Quantum free energy of scalar vibrations on a three-dimensional net with coordination 6 and 7 at T = 1/4

The infinite net has sites A, B and C in each cell (r₁,r₂,r₃). The bonds are A–A(1,0,0), A–B, A–B(0,0,−1), A–C, A–C(−1,0,−1), B–B(1,0,0), B–B(0,0,1), B–C(0,−1,0), C–C(0,0,1), C–C(1,0,1) and their translates, where a bare letter means cell 0. Each site has one displacement u, with mass 2 on A and 1 on B, C. Bonds have energy ½κ(u − u′)², with κ = 1 on every bond. With ħ and Boltzmann's constant 1, bound W, the excess of the quantum over the classical free energy per mode.

Bounds are rounded outwards (lower ones down, upper ones up), and the gaps between them come from the printed numbers.

W is the mean of g = T ln(sinh y/y), y = 2√x, over the eigenvalues x = ω² of D, the matrix of force constants with each row divided by the mass of its site. As a sum of T ln(1 + x/ν²) over Matsubara frequencies ν, g(x) has derivatives of alternating sign. The absolute entries of D map the site weights (1, 4, 4) to (12, 50, 50), at most 25/2 times as much, so x ≤ 25/2.

Site A has two springs to mass 2 and four springs to mass 1, so Dᵢᵢ = 3 and (D²)ᵢᵢ = 3² + 2×1/4 + 4×1/2 = 23/2.
Each of the two sites B and C has two springs to mass 2 and five springs to mass 1, so Dᵢᵢ = 7 and (D²)ᵢᵢ = 7² + 2×1/2 + 5×1 = 55.

For k = 0, 1, …, the moments mₖ = ⟨xᵏ⟩ begin 1, 17/3, 81/2, 1963/6, 22721/8, 206847/8, 3897329/16, 37677803/16. The means of (25/2 − x)xᵏ begin 41/6, 91/3, 2149/12, 29987/24, 154331/16, 636923/8.

A Gauss, Radau or Lobatto rule replaces the spectrum by a few weighted nodes with the same moments up to order K, fixing none, one or both ends of x's range as nodes. The others are the roots of a polynomial that is orthogonal under the weight which vanishes at those ends. The rule integrates a Hermite interpolant of g, whose remainder has one sign, so rules with a node at 0 give lower bounds and the others upper bounds.
K = 1: Lobatto gives (41/75) g(0) + (34/75) g(25/2), so W ≥ 0.501.
   Gauss gives g(17/3), so W ≤ 0.627.
K = 2: Radau gives (151/729) g(0) + (578/729) g(243/34), so W ≥ 0.590.
   Radau gives 0.8477 g(182/41) + (302/1983) g(25/2) ≈ 0.4412 + 0.1684, so W ≤ 0.610.
K = 3: Lobatto gives 0.1356 g(0) + 0.77892 g(307/52) + (314/3675) g(25/2) ≈ 0 + 0.50346 + 0.09445, so W ≥ 0.5979.
   Gauss, from the roots of 302x² − 3516x + 7693, gives 0.52664 g(2.9207) + 0.47336 g(8.7217) ≈ 0.1968 + 0.4068, so W ≤ 0.6036.
K = 4: Radau, from the roots of 30772x² − 409506x + 1150133, gives 0.06596 g(0) + 0.571402 g(4.02745) + 0.36264 g(9.2803) ≈ 0 + 0.27577 + 0.32569, so W ≥ 0.6014.
   Radau, from the roots of 14574x² − 149077x + 279811, gives 0.428150 g(2.47656) + 0.53539 g(7.7524) + 0.03646 g(25/2) ≈ 0.13977 + 0.42273 + 0.04031, so W ≤ 0.6029.
K = 5: Lobatto, from the roots of 1678866x² − 19822663x + 47875894, gives 0.04432 g(0) + 0.491367 g(3.38654) + 0.441568 g(8.42064) + 0.022748 g(25/2) ≈ 0 + 0.206826 + 0.370036 + 0.025147, so W ≥ 0.60200.
   Gauss, from the roots of 182076x³ − 3259084x² + 16539027x − 21297449, gives 0.30331 g(1.9651) + 0.469062 g(5.97870) + 0.2276323 g(9.955733) ≈ 0.081583 + 0.306042 + 0.214838, so W ≤ 0.60247.

Gaps are relative to the last row's midpoint, W ≈ 0.602, and some odd K are skipped.
K | W ≥ | W ≤ | gap/W
6 | 0.60228 | 0.60241 | 0.022%
7 | 0.602314 | 0.602360 | 0.0076%
8 | 0.602337 | 0.602353 | 0.0027%
10 | 0.6023450 | 0.6023469 | 0.00032%
12 | 0.60234588 | 0.60234614 | 4.3×10⁻⁵%
These rules and 16 exact moments took 0.2 s. The Wigner–Kirkwood series begins 17/18 − 9/10 + 15704/8505 − 22721/4725 ≈ −2.918, with growing terms from the second on. Over a range of T, K = 8 gives:
T | W ≥ | W ≤
1 | 0.223603 | 0.223604
1/2 | 0.395438 | 0.395439
1/4 | 0.602337 | 0.602353
1/8 | 0.78661 | 0.78687
1/16 | 0.92144 | 0.92223

Doubling the mass of every C changes the moments to 1, 9/2, 319/12, 1503/8, 71471/48, …, and K = 12 then gives 0.50462993 ≤ W′ ≤ 0.50463018. The reduced isotopic partition-function ratio r per C has ln r = 3(W − W′)/T, so 1.1725884 ≤ ln r ≤ 1.1725946, where Bigeleisen and Mayer's first-order formula gives 2.33.